# Turning a rounded numerical certificate into a proof: 3 electrons in 3 orbitals of the radical N=[C]N

The radical CH₃N₂ (SMILES N=[C]N, with its heavy atoms numbered from the left). Bond lengths in Å: N1–C 1.25. We keep 3 electrons in 3 localized ROHF/cc-pVDZ orbitals of the doublet, and freeze the other 20. Filled in the mean field: 1 = π(N1–C). Half filled: 2 = sp(N1) + sp(C). Empty: 3 = π*(N1–C).

H = Σ h_pq E_pq + ½ Σ (pq|rs) (E_pq E_rs − δ_qr E_ps), where E_pq = a†_p↑ a_q↑ + a†_p↓ a_q↓. It is defined by these rounded integrals, in units of 5 millihartree, with h_pq = h_qp and (pq|rs) = (qp|rs) = (rs|pq). Any others are zero.
h11 = −271, h22 = −229, h33 = −189, h13 = −4
(11|11) = 108, (11|22) = 78, (11|33) = 94, (22|22) = 105, (22|33) = 91, (33|33) = 104
(12|12) = 2, (13|13) = 25, (23|23) = 6
(11|13) = 14, (22|13) = −11, (33|13) = −6
(12|23) = −2

Proved bounds are rounded outwards, and the gaps between them come from the printed numbers. Means, estimates and other approximate numbers below are rounded one at a time, so a list of them can miss its exact total in the last digit, and one that shows as zero may just be small.

Let E be the lowest energy of 3 electrons with total spin 1/2. A numerical solver can find a sum of squares that nearly equals H − L, but its output is inexact, so it proves nothing as it stands. The aim is to repair it while giving up as little of L as possible. We keep very few digits here, so that the cost of each step shows.

## A trial state

H is small enough to diagonalize numerically, so we use the ground state and its energy to choose a short trial state, allowing up to nine configurations and 30 determinants in all. For an upper bound, mix these configurations, where |2↑0⟩ means a†_1↑ a†_1↓ a†_2↑ acting on the vacuum, and so on:
φ1 = |2↑0⟩
φ2 = |0↑2⟩
φ3 = |↑↓↑⟩ − |↓↑↑⟩
The determinant |2↑0⟩ has the energy −2·271 − 229 + 108 + 2·78 − 2 = −509. By the Slater–Condon rules, the lower triangle of ⟨φi|H + 509|φj⟩ is
φ1: 0
φ2: 25, 182
φ3: −3, 23, 139
Take ψ = 50 φ1 − 7 φ2 + 2 φ3. Then ⟨ψ|H + 509|ψ⟩ = −9270 and ⟨ψ|ψ⟩ = 2557, so E ≤ −509 − 9270/2557 ≤ −512.62.

## The solver's answer

Let e_pqrs = E_pq E_rs − δ_qr E_ps, n_p = E_pp and T_pq = E_pq + E_qp, with numbers in place of subscripts, as in e1123, let N count the electrons, and let S² be the square of their total spin. P_pp = a_p↓ a_p↑ and P_pq = a_q↓ a_p↑ + a_p↓ a_q↑ remove singlet pairs. R_pq = (√2 a_q↑ a_p↑, a_q↓ a_p↑ + a_q↑ a_p↓, √2 a_q↓ a_p↓) removes a triplet pair. S_pq = ½ a_p† σ a_q, with σ the Pauli matrices, is a spin vector. Products of vectors are summed over their components. We give the solver a small penalty, refined over three runs, that favours using fewer operators. Here we let the solver use only one-electron operators and the P and R. The solver says that H − L ≈ Σ G_XY X†Y + Z, with L = −512.81, where
Z = (N − 3)(−170.5 + 51.6 n1 + 31.5 n2 + 58.7 n3 + 1.2 T13) − 1.6(S² − 0.75)
vanishes on the states in question. G should be positive semidefinite, which would make the first part a sum of squares. It has these blocks, shown by their lower triangles.

Block 1:
P11: 0.2
P22: 2, 28.8
P33: 0.3, 6, 1.7
P13: 1, −2, −3.8, 28.7

Block 2:
P12: 0
P23: −0.3, 4.7

Block 3:
n1: 1.7
E13: 5.3, 17
n2: −3.1, −9.7, 5.5
E31: 0.8, 2.4, −1.4, 0.4
n3: 1.2, 3.9, −2.2, 0.6, 0.9

Block 4:
S11: 0.9
S13: −8.7, 96.7
S22: −0.4, 4, 0.2
S31: 1.2, −13.2, −0.6, 1.8
S33: −2, 11.8, 0.3, −1.3, 12.9

## What is wrong with it

First, the identity isn't exact. To find the error ε = H − L − Z − Σ G X†Y, put everything in normal order, using
P_pr†P_qs = e_pqrs + e_psrq, halved for each P with two equal indices
E_qp†E_rs = e_pqrs + δ_qr E_ps
S_qp†S_rs = ¾ δ_qr E_ps − ¼ e_pqrs − ½ e_psrq
An operator and its adjoint have the same mean in a real state, so we count them together. For example, here are a few coefficients in H, less those in Z and in each block that has them:
e1113: 28 − 2.4 − 2 − 12.2 − 11.25 = 0.15
e1322: −22 − 2.4 + 0.6 + 22.2 + 1.7 = 0.1
e2222: 52.5 − 32.7 − 14.4 − 5.5 + 0.15 = 0.05
e2233: 91 − 91 − 4.7 + 4.4 + 0.15 = −0.15
e3333: 52 − 59.9 − 0.85 − 0.9 + 9.675 = 0.025
Altogether,
ε = 0.11 − 0.225 E11 + 0.05 E22 + 0.075 e1111 + 0.15 e1113 + 0.1 e1122 + 0.05 e1133 + 0.1 e1313 + 0.1 e1322 − 0.075 e1331 − 0.05 e1333 + 0.05 e2222 − 0.15 e2233 + 0.025 e3333

Second, an optimal G has eigenvalues at zero, and rounding pushes some of them below it. The blocks' lowest eigenvalues, rounded down and checked exactly, are 0.007, −0.02, −0.074 and −0.043.

## The crudest repair

The mean of each E is at most 2 in size, and that of each e at most 4. Adding up the sizes of the coefficients gives ε ≥ 0.11 − 2·0.275 − 4·0.925 = −4.14. A block whose lowest eigenvalue is −η is at least −η Σ X†X, and each X†X is at most its largest eigenvalue:
block 2: Σ X†X ≤ 2 + 2 = 4
block 3: Σ X†X ≤ 4 + 2 + 4 + 2 + 4 = 16
block 4: Σ X†X ≤ 0.75 + 1.5 + 0.75 + 1.5 + 0.75 = 5.25
So E ≥ −512.81 − 4.14 − 4·0.02 − 16·0.074 − 5.25·0.043 = −518.43975.

## Using the number of pairs

That allows every term of ε to be as bad as the limits of 2 and 4 permit, all at once, although its mean in ψ is only about 0.02. A better way is to treat ε like a Hamiltonian. For a fixed number of particles it is a constant plus a sum over pairs, with its one-particle part shared among each particle's partners. So it is at least that constant, plus the number of singlet pairs times the lowest singlet eigenvalue of that two-particle matrix, and the same for triplets. Here the electrons form 1.5 singlet and 1.5 triplet pairs, and the 3 holes 1.5 and 1.5. With the eigenvalues rounded down,
by electrons, ε ≥ 0.11 − 1.5·0.245 − 1.5·0.142 = −0.4705
by holes, ε ≥ 0.21 − 1.5·0.228 − 1.5·0.147 = −0.3525

The same method applies to the sum of the terms −η Σ X†X, whose mean in ψ is about −0.63. By electrons, it is at least −1.5·0.296 − 1.5·0.16 = −0.684. By holes, it is at least −0.968 + 1.5·0.02 + 1.5·0.166 = −0.689. So E ≥ −512.81 − 0.3525 − 0.684 = −513.8465.

## Letting the pair blocks absorb the errors

An error only matters in the directions where G is nearly zero. Elsewhere G can absorb it for nothing. The blocks of P and R are themselves a two-particle matrix for electrons, and those of their adjoints are one for holes. So add ε, and the terms −η Σ X†X of all the other blocks, to one of these before taking its lowest eigenvalues.
With blocks 1 and 2, by electrons, the sum is at least 0.11 − 1.5·0.433 − 1.5·0.301 = −0.991.
So E ≥ −512.81 − 0.991 = −513.801.

## Raising only the cheap diagonal entries

Adding η to every diagonal entry of a block costs η times the mean of Σ X†X. It may be cheaper to raise only the entries that its negative directions need, and among those to prefer an X†X with a small mean in ψ.
In block 3 the means are about 3.91, 0.04, 1.00, 1.96 and 0.08. Adding 0.04 for n1, 0.13 for n2, 0.01 for E31 and 0.16 for n3 makes it positive.
In block 4 the means are about 0.00, 0.03, 0.75, 1.47 and 0.00. Adding 0.01 for S11, 0.05 for S22 and 0.05 for S31 makes it positive.
With these in place of the terms in η, the sum by electrons is at least 0.11 − 1.5·0.452 − 1.5·0.303 = −1.0225. So E ≥ −512.81 − 1.0225 = −513.8325.

## Writing out the squares instead

Another way to make a block positive is to write it as explicit squares. Complete the square on its largest diagonal entry, round the coefficients, and repeat until only rounding errors are left. Squares are positive however they are rounded, and what is left of the block joins ε.
block 3: 17|E13 + 0.31 n1 − 0.57 n2 + 0.14 E31 + 0.23 n3|²
block 4: 96.7|S13 − 0.09 S11 + 0.04 S22 − 0.14 S31 + 0.12 S33|² + 11.5|S33 − 0.08 S11 − 0.01 S22 + 0.03 S31|²
With no terms in η, the sum by electrons is then at least 0.11 − 1.5·0.235 − 1.5·0.188 = −0.5245. So E ≥ −512.81 − 0.5245 = −513.3345.

## What each repair costs

| repair | loss from L, in millihartree |
| --- | --- |
| adding up the sizes | 28.1 |
| counting pairs | 5.18 |
| absorbing the errors | 4.96 |
| raising only the cheap entries | 5.11 |
| writing out the squares | 2.62 |

## Result

So, rounding outwards, −513.34 ≤ E ≤ −512.62 is proved for this Hamiltonian. The window is 0.72 wide (about 3.6 millihartree). Diagonalizing in floating point gives E ≈ −512.64, which isn't part of the proof.

# The same method for one S–H σ bond and one lone pair of thionitrous acid with its S–N bond stretched to 2.15 Å

Thionitrous acid (HNOS, SMILES SN=O), with its S–N bond stretched from 1.68 to 2.15 Å. Bond lengths in Å: S–H 1.34. We keep 4 electrons in 3 atom-centred combinations of RHF/cc-pVDZ orbitals, and freeze the other 28. They are 1 = sp(S→H), 2 = s(H), 3 = s(S).

H = Σ h_pq E_pq + ½ Σ (pq|rs) (E_pq E_rs − δ_qr E_ps), where E_pq = a†_p↑ a_q↑ + a†_p↓ a_q↓. It is defined by these rounded integrals, in millihartree, with h_pq = h_qp and (pq|rs) = (qp|rs) = (rs|pq). Any others are zero.
h11 = −1839, h22 = −1557, h33 = −2016, h12 = −364, h13 = −227, h23 = −86
(11|11) = 603, (11|22) = 434, (11|33) = 459, (22|22) = 783, (22|33) = 288, (33|33) = 570
(12|12) = 18, (13|13) = 55, (23|23) = 9
(11|12) = 29, (11|13) = 62, (11|23) = −4, (22|12) = 36, (22|13) = 52, (22|23) = −45, (33|12) = −17, (33|13) = −23, (33|23) = 22
(12|13) = 15, (12|23) = −4, (13|23) = −16

Let E be the lowest energy of 4 electrons with total spin 0.

## A trial state

H is small enough to diagonalize numerically, so we use the ground state and its energy to choose a short trial state, allowing up to nine configurations and 30 determinants in all. For an upper bound, mix these configurations, where |↑↓2⟩ means a†_1↑ a†_2↓ a†_3↑ a†_3↓ acting on the vacuum, and so on:
φ1 = |↑↓2⟩ − |↓↑2⟩
φ2 = |202⟩
φ3 = |022⟩
φ4 = |220⟩
φ5 = |2↑↓⟩ − |2↓↑⟩
φ6 = |↑2↓⟩ − |↓2↑⟩
The determinant |↑↓2⟩ has the energy −1839 − 1557 − 2·2016 + 570 + 434 + 2·459 + 2·288 − 55 − 9 = −4994. By the Slater–Condon rules, the lower triangle of ⟨φi|H + 4994|φj⟩ is
φ1: 36
φ2: −706, 183
φ3: −692, 18, 335
φ4: 32, 9, 55, 1288
φ5: 256, −174, −30, −308, 712
φ6: 286, 8, −284, −114, 568, 1478
Take ψ = 50 φ1 + 46 φ2 + 37 φ3 − 3 φ4 − 2 φ5 − φ6. Then ⟨ψ|H + 4994|ψ⟩ = −4844433 and ⟨ψ|ψ⟩ = 8504, so E ≤ −4994 − 4844433/8504 ≤ −5563.6.

## The solver's answer

Here we let the solver use only one-electron operators and the adjoints of the P and R. The solver says that H − L ≈ Σ G_XY X†Y + Z, with L = −5563.8, where
Z = (N − 4)(−1211 + 381 n1 + 397 n2 + 141 n3 + 13 T12 + 75 T13 + 14 T23) + 135 S²
vanishes on the states in question. G should be positive semidefinite, which would make the first part a sum of squares. It has these blocks, shown by their lower triangles.

Block 1:
P11†: 22
P22†: 21, 21
P33†: 101, 98, 470
P12†: 15, 14, 68, 10
P13†: −17, −16, −77, −11, 13
P23†: 4, 4, 17, 3, −3, 1

Block 2:
R12†: 17
R13†: 3, 1
R23†: −12, −2, 9

Block 3:
n1: 115
E12: −103, 103
E13: −10, 0, 7
E21: 85, −74, −9, 63
n2: −111, 108, 3, −80, 115
E23: −2, −6, 6, −3, −4, 6
E31: 18, 11, −21, 19, 11, −24, 172
E32: −4, 40, −29, 3, 25, −20, −16, 234
n3: −3, −8, 8, −4, −6, 7, −31, −29, 10

Block 4:
S11: 139
S12: −126, 136
S13: −6, 15, 5
S21: 100, −96, −7, 73
S22: −47, 65, 12, −40, 40
S23: −11, 18, 4, −10, 12, 4
S31: 13, −5, 2, 7, 2, 1, 3
S32: −20, 106, 41, −37, 100, 32, 24, 362
S33: 0, −3, −2, 1, −4, −1, −1, −15, 1

## What is wrong with it

First, the identity isn't exact. To find the error ε = H − L − Z − Σ G X†Y, put everything in normal order, using
P_pr†P_qs = e_pqrs + e_psrq, halved for each P with two equal indices
R_pr†R_qs = e_pqrs − e_psrq
E_qp†E_rs = e_pqrs + δ_qr E_ps
S_qp†S_rs = ¾ δ_qr E_ps − ¼ e_pqrs − ½ e_psrq
The adjoints of P and R give the same two-electron terms, along with one-electron terms and constants from their commutators. For example, here are a few coefficients in H, less those in Z and in each block that has them:
e1122: 434 − 710.5 − 10 − 17 + 222 + 81 = −0.5
e1133: 459 − 454.5 − 13 − 1 + 6 + 4 = 0.5
e1221: 18 + 135 − 10 + 17 − 166 + 5.25 = −0.75
e1233: −34 − 26 + 6 + 4 + 24 + 27 = 1
e1322: 104 − 150 − 6 − 24 − 28 + 103 = −1
Altogether,
ε = −3.2 + 1.5 E11 + E12 − 0.5 E13 − 1.75 E22 − 2 E23 + 0.25 E33 − e1112 + 2.5 e1113 − 0.5 e1122 − 1.5 e1123 + 0.5 e1133 + e1212 − 0.75 e1221 − 0.5 e1222 − 2 e1223 + 1.5 e1232 + e1233 − e1313 − e1322 + e1323 + e1331 + 2 e1332 − 0.5 e1333 + 0.25 e2222 + 0.5 e2233 − e2323 − 0.5 e2332 + 2 e2333 + e3333

Second, an optimal G has eigenvalues at zero, and rounding pushes some of them below it. The blocks' lowest eigenvalues, rounded down and checked exactly, are −0.56, 0.27, −0.78 and −1.19.

## The crudest repair

Adding up the sizes of the coefficients gives ε ≥ −3.2 − 2·7 − 4·24.5 = −115.2. A block whose lowest eigenvalue is −η is at least −η Σ X†X, and each X†X is at most its largest eigenvalue:
block 1: Σ X†X ≤ 1 + 1 + 1 + 2 + 2 + 2 = 9
block 3: Σ X†X ≤ 4 + 2 + 2 + 2 + 4 + 2 + 2 + 2 + 4 = 24
block 4: Σ X†X ≤ 0.75 + 1.5 + 1.5 + 1.5 + 0.75 + 1.5 + 1.5 + 1.5 + 0.75 = 11.25
So E ≥ −5563.8 − 115.2 − 9·0.56 − 24·0.78 − 11.25·1.19 = −5716.1475.

## Using the number of pairs

That allows every term of ε to be as bad as the limits of 2 and 4 permit, all at once, although its mean in ψ is only about 0.9. A better way is to treat ε like a Hamiltonian. Here the electrons form 3 singlet and 3 triplet pairs, and the 2 holes 1 and 0. With the eigenvalues rounded down,
by electrons, ε ≥ −3.2 − 3·2.89 − 3·1.14 = −15.29
by holes, ε ≥ 1.8 − 10.01 = −8.21

The same method applies to the sum of the terms −η Σ X†X, whose mean in ψ is about −13.8. By electrons, it is at least −5.04 − 3·3.12 − 3·0.07 = −14.61. By holes, it is at least −9.36 − 4.69 = −14.05. So E ≥ −5563.8 − 8.21 − 14.05 = −5586.06.

## Letting the pair blocks absorb the errors

The blocks of P and R are themselves a two-particle matrix for electrons, and those of their adjoints are one for holes. So add ε, and the terms −η Σ X†X of all the other blocks, to one of these before taking its lowest eigenvalues.
With blocks 1 and 2, by holes, the sum is at least −7.56 − 10.44 = −18.
So E ≥ −5563.8 − 18 = −5581.8.

## Raising only the cheap diagonal entries

In block 3 the means are about 1.59, 1.50, 0.91, 1.67, 1.24, 1.09, 0.00, 0.00 and 3.99. Adding 0.5 for n1, 1.3 for E12, 1.1 for E13, 0.2 for E21, 0.4 for E23, 0.1 for E31 and 0.5 for n3 makes it positive.
In block 4 the means are about 0.44, 0.24, 0.68, 0.37, 0.44, 0.81, 0.00, 0.00 and 0.00. Adding 0.1 for S11, 1.1 for S12, 0.7 for S13, 1.1 for S21, 1.7 for S22, 0.2 for S23, 2.3 for S31 and 0.4 for S33 makes it positive.
With these in place of the terms in η, the sum by holes is at least −2.2 − 10.41 = −12.61. So E ≥ −5563.8 − 12.61 = −5576.41.

## Writing out the squares instead

block 3: 234|E32 − 0.02 n1 + 0.17 E12 − 0.12 E13 + 0.01 E21 + 0.11 n2 − 0.09 E23 − 0.07 E31 − 0.12 n3|² + 171|E31 + 0.1 n1 + 0.08 E12 − 0.13 E13 + 0.11 E21 + 0.07 n2 − 0.15 E23 − 0.19 n3|² + 113|n1 − 0.91 E12 − 0.07 E13 + 0.73 E21 − 0.99 n2|² + 1.57|E12 − 0.41 E13 − 0.53 E21 + 0.55 n2 − 0.23 E23 − 0.4 n3|²
block 4: 362|S32 − 0.06 S11 + 0.29 S12 + 0.11 S13 − 0.1 S21 + 0.28 S22 + 0.09 S23 + 0.07 S31 − 0.04 S33|² + 138|S11 − 0.87 S12 − 0.03 S13 + 0.71 S21 − 0.3 S22 − 0.07 S23 + 0.11 S31 − 0.01 S33|²
With no terms in η, the sum by holes is then at least 0.4975 − 5.49 = −4.9925. So E ≥ −5563.8 − 4.9925 = −5568.7925.

## What each repair costs

| repair | loss from L, in millihartree |
| --- | --- |
| adding up the sizes | 152 |
| counting pairs | 22.3 |
| absorbing the errors | 18.0 |
| raising only the cheap entries | 12.6 |
| writing out the squares | 4.99 |

## Result

So, rounding outwards, −5568.8 ≤ E ≤ −5563.6 is proved for this Hamiltonian. The window is 5.2 millihartree wide. Diagonalizing in floating point gives E ≈ −5563.7, which isn't part of the proof.